Dicke model of 4 + 5 qubits with a direct dipole coupling

Qubits with Pauli matrices X, Y, Z form groups of N = 4 and 5, and Σₛ sums over group s. They couple to an untruncated mode through q = a + a† and yₛ = ΣₛXᵢ/√Nₛ. In units of a's quantum,
H = a†a + 0.25Σ₁Zᵢ + Σ₂Zᵢ + 0.3qy₁ + 0.25qy₂ + 0.25y₁y₂.
Enclose the ground energy E over all spin sectors, and ⟨q²⟩.

Bounds and percentage ranges are rounded outwards (lower ends down, upper ends up), and product states' energies are rounded up. Gaps and percentage errors come from the printed numbers.

With |A|² = A†A, a†a = |a − a†|²/4 + q²/4 − 1/2, so the commuting coordinates x = (q, y₁, y₂) have the potential xᵀKx/4, with K = [1, 0.6, 0.5; 0.6, 0, 0.5; 0.5, 0.5, 0]. The qubits' splittings are Δ = 0.5, 2. If each group were an oscillator (Holstein–Primakoff), the squared frequencies would be the eigenvalues of diag(1, 0.5, 2)(K + diag(0, 0.5, 2)), so z³ − 5.25z² + 4.32z − 0.205 = 0 and z ≈ 0.0505, 0.956, 4.24. The unrounded roots estimate E as (Σ√z − 3.5)/2 − 6 ≈ −6.1187. A product state with ⟨X⟩ = 0, 0, and each mode in its best Gaussian state, gives E ≤ −6.0000. Ritz's method on 930 permutation-symmetric states about it gives E ≤ −6.1050, a gain of C ≈ 0.105.

From below, subtract |A|²/4 for one operator A on each mode and each qubit, as if the ground state were a Gaussian in x.
For a: A = (a − a†) + 0.936q + 0.408y₁ + 0.161y₂. Its commutator leaves (0.936 − 1)/2 = −0.032.
For a qubit of group 1: A = −icY + 0.767(X − y₁/√4) + (0.269q + 0.595y₁ + 0.121y₂)/√4. Its own X has the weight 0.767 + (0.595 − 0.767)/4 = 0.724, so c = 0.5/0.724 ≈ 0.69061 makes the commutator supply 0.25Z. In the sum over the group, Σ(X − y/√N)² = N − y² and its cross terms cancel, so the group costs 4(c² + 0.767²)/4 ≤ 1.0653.
For a qubit of group 2: A = −icY + 1.422(X − y₂/√5) + (0.225q + 0.258y₁ + 1.406y₂)/√5. Its own X has the weight 1.422 + (1.406 − 1.422)/5 = 1.4188, so c = 2/1.4188 ≈ 1.40964, and the cost is 5(c² + 1.422²)/4 ≤ 5.0115.
Let W's rows be the linear forms in x that end each A. What is left of K is
K + diag(0, 0.767², 1.422²) − WᵀW = [0.000918, 0.000007, 0.000405; 0.000007, 0.001236, −0.000431; 0.000405, −0.000431, 0.004686].
That is positive semidefinite, with the nonzero pivots 9.2e-4, 0.0012, 0.0044, so E ≥ −0.032 − 1.0653 − 5.0115 = −6.1088.

With more digits, and with parts of W left out:
restriction | lower bound | gap/C | time
no x in the mode's A (adiabatic) | −6.527 | 4.0 | 10 ms
W diagonal | −6.491 | 3.7 | 10 ms
no q in the qubits' A | −6.176 | 0.68 | 10 ms
no y in the mode's A | −6.218 | 1.1 | 10 ms
no restriction | −6.1068 | 0.017 | 10 ms
The oscillator estimate is too low by 11% to 14% of C.

Re-optimized squares give H + 0.05q² ≥ −6.0453 and H − 0.01q² ≥ −6.1204. Subtracting E ≤ −6.105 and dividing shows 1.194 ≤ ⟨q²⟩ ≤ 1.54 in the ground state, where a's vacuum has 1.

With one thing changed, and C taken afresh in each row:
change | product state's ⟨X⟩ | its energy | oscillator estimate | E | gap/C
mode–qubit couplings × 0.25 | 0, 0 | −6.00000 | −6.03136 | [−6.03055, −6.03041] | 0.0046
× 0.5 | 0, 0 | −6.00000 | −6.04493 | [−6.04347, −6.04325] | 0.0051
× 0.75 | 0, 0 | −6.00000 | −6.07071 | [−6.06720, −6.06668] | 0.0078
× 1.5 | 0.799, 0.087 | −6.132 | unstable | [−6.318, −6.289] | 0.18
× 2 | 0.962, 0.474 | −7.002 | unstable | [−7.166, −7.085] | 0.98
each N × 4 | 0, 0 | −24.0000 | −24.1187 | [−24.1147, −24.1136] | 0.0097
each N × 20 | 0, 0 | −120.00000 | −120.11873 | [−120.11783, −120.11749] | 0.0029